Lowest level of a polyomino of 14 squares with repulsive, hard and free walls

· · A B ·
· · C D ·
E F G H I
J K · · L
M N · · ·

In the union of these 14 unit squares, a particle has the energy ∫|∇ψ|² + ∮αψ², so that ∂ψ/∂n + αψ = 0 on the boundary. Here α = 0 (free, or Neumann) along the bottom of MN; α = ∞ (hard, ψ = 0) along the right of BD and the top of I; and α = 1 on every other wall. Bound the lowest eigenvalue λ, in the continuum. Where is the coarse lower bound's slack?

Bounds are rounded outwards (lower ones down, upper ones up). Gaps come from the printed bounds.

Along a straight run of squares, the energy per unit probability is at least the lowest level of an interval with the same length and end coefficients.

direction | runs | length | α at the ends | level ≥
along x | AB, CD | 2 | 1, ∞ | 1.3097
along x | EFGHI | 5 | 1, 1 | 0.2087
along x | JK, MN | 2 | 1, 1 | 0.7401
along x | L | 1 | 1, 1 | 1.7070
along y | ACG, BDH | 3 | 1, 1 | 0.4340
along y | EJM, FKN | 3 | 0, 1 | 0.1579
along y | IL | 2 | 1, ∞ | 1.3097

No square's two runs are cheaper than E's, so slicing gives λ ≥ 0.3666.

From above, try a piecewise bilinear ψ with these corner values:

 ·  ·  1  1  0  ·
 ·  ·  2  2  0  ·
 5  7  5  4  0  0
 9 14  8  2  1  0
12 18 12  ·  0  0
13 20 13  ·  ·  ·

Summed over A to N, ∫|∇ψ|² = (6 + 16 + 40 + 64 + 264 + 262 + 100 + 48 + 4 + 256 + 312 + 4 + 268 + 268)/6 = 956/3 and ∫ψ² = (84 + 28 + 400 + 112 + 2886 + 2728 + 856 + 132 + 4 + 6448 + 6240 + 4 + 9064 + 9064)/36 = 19025/18. The integral of ψ² is 2086/3 where α = 1. So λ ≤ 18252/19025 ≤ 0.9594.

Hersch's method gives each shared edge its own number p, and adds p∫ψ² over that edge to the energy on one side and −p∫ψ² on the other, which changes nothing in total. Each square then separates into intervals with these Robin coefficients at their ends (α at walls), and λ is at least the lowest square's level. The table gives each interval's two coefficients and its ground state, with rounded constants and coordinates measured within the square, and adds up the exact levels, each rounded down.

square | x ends: ground state | y ends: ground state | level ≥
A | (1, 0.51): cos(1.14x − 0.72) | (−0.724, 1): sinh(0.641(1−y) + 0.76) | 1.3005 − 0.4112 = 0.8893
B | (−0.51, ∞): sin(1.15(1−x)) | (−0.741, 1): sinh(0.667(1−y) + 0.81) | 1.3339 − 0.4447 = 0.8892
C | (1, 0.724): cos(1.22x − 0.69) | (−0.765, 0.724): cosh(0.776(1−y) + 1.7) | 1.4914 − 0.6028 = 0.8886
D | (−0.724, ∞): sin(0.885(1−x)) | (−0.358, 0.741): sin(0.323(1−y) + 0.41) | 0.7837 + 0.1043 = 0.8880
E | (1, −0.022): cos(0.844x − 0.87) | (−0.394, 1): sin(0.420(1−y) + 0.40) | 0.7120 + 0.1760 = 0.8880
F | (0.022, 0.79): cos(0.804x − 0.027) | (−0.352, 1): sin(0.493(1−y) + 0.46) | 0.6463 + 0.2427 = 0.8890
G | (−0.79, 0.761): cosh(0.798(1−x) + 1.9) | (1, 0.765): cos(1.24y − 0.68) | −0.6361 + 1.5255 = 0.8894
H | (−0.761, 1.737): sinh(0.512(1−x) + 0.30) | (1, 0.358): cos(1.07y − 0.75) | −0.2621 + 1.1503 = 0.8882
I | (−1.737, 1): cosh(1.77(1−x) + 0.64) | (0.92, ∞): sin(2.00(1−y)) | −3.1166 + 4.0065 = 0.8899
J | (1, −0.011): cos(0.852x − 0.87) | (−0.157, 0.394): cos(0.403y + 0.37) | 0.7261 + 0.1621 = 0.8882
K | (0.011, 1): cos(0.868x − 0.013) | (−0.155, 0.352): cos(0.365y + 0.40) | 0.7540 + 0.1335 = 0.8875
L | (1, 1): cos(1.31x − 0.65) | (1, −0.92): sinh(0.905y + 1.5) | 1.7070 − 0.8193 = 0.8877
M | (1, −0.001): cos(0.860x − 0.86) | (0, 0.157): cos(0.386y) | 0.7389 + 0.1491 = 0.8880
N | (0.001, 1): cos(0.861x − 0.0012) | (0, 0.155): cos(0.384y) | 0.7414 + 0.1473 = 0.8887

Hence λ ≥ 0.8875, set by K. Subdividing tightens this. Each row below uses the optimal p on its grid for the lower bound, and Rayleigh–Ritz with piecewise biquadratic functions for the upper one. Graded parts grow as 1:3:5:… from both ends.

parts per side | numbers p | functions | lower | upper | gap/upper | time
1 | 17 | 72 | 0.8883 | 0.8962 | 0.88% | 6 ms
2 equal | 90 | 256 | 0.8919 | 0.8952 | 0.37% | 10 ms
4 graded | 404 | 960 | 0.89373 | 0.89469 | 0.11% | 30 ms
8 graded | 1704 | 3712 | 0.89435 | 0.89461 | 0.029% | 0.1 s
16 graded | 6992 | 14592 | 0.894529 | 0.894597 | 0.0076% | 0.6 s

With undivided squares, the best p makes all 14 levels equal, and their Lagrange multipliers act as probabilities. On the best trial state the 14 inequalities have a total slack of 0.894597 − 0.8883 ≈ 0.0063. The shares, uncertified, are:

square | multiplier | trial probability | slack
M | 23.0% | 23.3% | <0.1%
N | 23.0% | 23.3% | 0.1%
J | 16.7% | 16.9% | 0.1%
K | 16.9% | 16.8% | 2.9%
F | 8.1% | 7.9% | 15.0%
E | 7.6% | 7.6% | 0.1%
G | 2.5% | 2.4% | 49.3%
C | 1.1% | 0.9% | 17.9%
H | 0.5% | 0.4% | 10.7%
D | 0.3% | 0.2% | 1.1%
I | <0.1% | <0.1% | 1.9%
L | <0.1% | <0.1% | 0.8%
the other two together | 0.3% | 0.3% | 0.1%